Three strictly correlated electrons in a row of two model atoms

On a continuous line, the density ρ is a sum of normalized peaks, with weights 2.1 for exp(−1.5|x|) and 0.9 for exp(−|x − 6|). Pairs at distance d repel with w = 1/d. V is the least mean repulsion of any plan, a joint distribution of the three positions with density ρ.

Bounds on the repulsion are rounded outwards (lower ones down, upper ones up), but the terms of a sum to the nearest. Gaps come from the printed numbers.

Let N(x) be the mean number to the left of x. For falling, convex w, Seidl's plan is optimal (Colombo, De Pascale and Di Marino): draw t uniformly from (0, 1), and put the electrons where N(x) = t, t + 1 and t + 2. It keeps the count in every interval as steady as whole numbers allow. Here the electrons' territories meet at x = −0.03 and 1.53.

To bound its energy, cut t into K equal slices. Since w is convex, a pair's mean repulsion in a slice is at least w at its mean distance (Jensen), and at most the chord of w there, drawn across all distances that the positions' ranges allow (w at the least, if they are unbounded). For K = 5, with the chords from unrounded positions:
t | ranges of the positions | mean positions | repulsion ≥ | ≤
0 to 0.2 | −∞ to −1.11, −0.03 to 0.10, 1.53 to 4.51 | −1.77, 0.03, 2.89 | 0.5556 + 0.2146 + 0.3497 ≥ 1.11 | 1.79
0.2 to 0.4 | −1.11 to −0.64, 0.10 to 0.27, 4.51 to 5.60 | −0.85, 0.18, 5.15 | 0.971 + 0.167 + 0.201 ≥ 1.33 | 1.44
0.4 to 0.6 | −0.64 to −0.37, 0.27 to 0.49, 5.60 to 6.12 | −0.50, 0.37, 5.87 | 1.149 + 0.157 + 0.182 ≥ 1.48 | 1.58
0.6 to 0.8 | −0.37 to −0.18, 0.49 to 0.83, 6.12 to 6.81 | −0.27, 0.65, 6.42 | 1.087 + 0.149 + 0.173 ≥ 1.40 | 1.51
0.8 to 1 | −0.18 to −0.03, 0.83 to 1.53, 6.81 to ∞ | −0.10, 1.12, 7.81 | 0.820 + 0.126 + 0.149 ≥ 1.09 | 1.25

Averaging over the slices, with the last upper bound standing for V in gap/V:
K | V ≥ | V ≤ | gap/V | time
1 | 1.20 | no bound | – | <0.01 s
2 | 1.22 | 2.59 | 104% | 0.01 s
5 | 1.282 | 1.514 | 18% | 0.02 s
20 | 1.3099 | 1.3292 | 1.5% | 0.05 s
100 | 1.31205 | 1.31357 | 0.12% | 0.2 s
500 | 1.312214 | 1.312374 | 0.012% | 1 s

The dual certificate is the Kantorovich potential u, whose slope at x is the leftward force from the other electrons when one is at x. With u(−∞) = 0, uncertified and from unrounded positions:
x | ρ | N(x) | the others | u′ | u
−3 | 0.018 | 0.012 | 0.0, 1.6 | 0.16 | 0.56
−2 | 0.079 | 0.052 | 0.0, 2.0 | 0.31 | 0.78
−1 | 0.35 | 0.235 | 0.1, 4.8 | 0.82 | 1.28
0 | 1.6 | 1.051 | −2.0, 1.9 | 0.02 | 2.35
1 | 0.35 | 1.869 | −0.1, 7.2 | −0.76 | 1.34
2 | 0.087 | 2.056 | −2.0, 0.0 | −0.31 | 0.87
3 | 0.040 | 2.111 | −1.5, 0.0 | −0.16 | 0.65
4 | 0.065 | 2.158 | −1.3, 0.1 | −0.10 | 0.52
5 | 0.17 | 2.265 | −0.9, 0.2 | −0.07 | 0.43
6 | 0.45 | 2.550 | −0.4, 0.4 | −0.06 | 0.37
7 | 0.17 | 2.834 | −0.2, 0.9 | −0.05 | 0.32
8 | 0.061 | 2.939 | −0.1, 1.2 | −0.04 | 0.28
9 | 0.022 | 2.978 | 0.0, 1.4 | −0.03 | 0.24

Moving the peaks, with their shapes fixed (K = 200):
centres | V ≥ | V ≤
0, 3 | 1.66974 | 1.67042
0, 4.5 | 1.43203 | 1.43263
0, 9 | 1.20010 | 1.20066
0, 12 | 1.14746 | 1.14807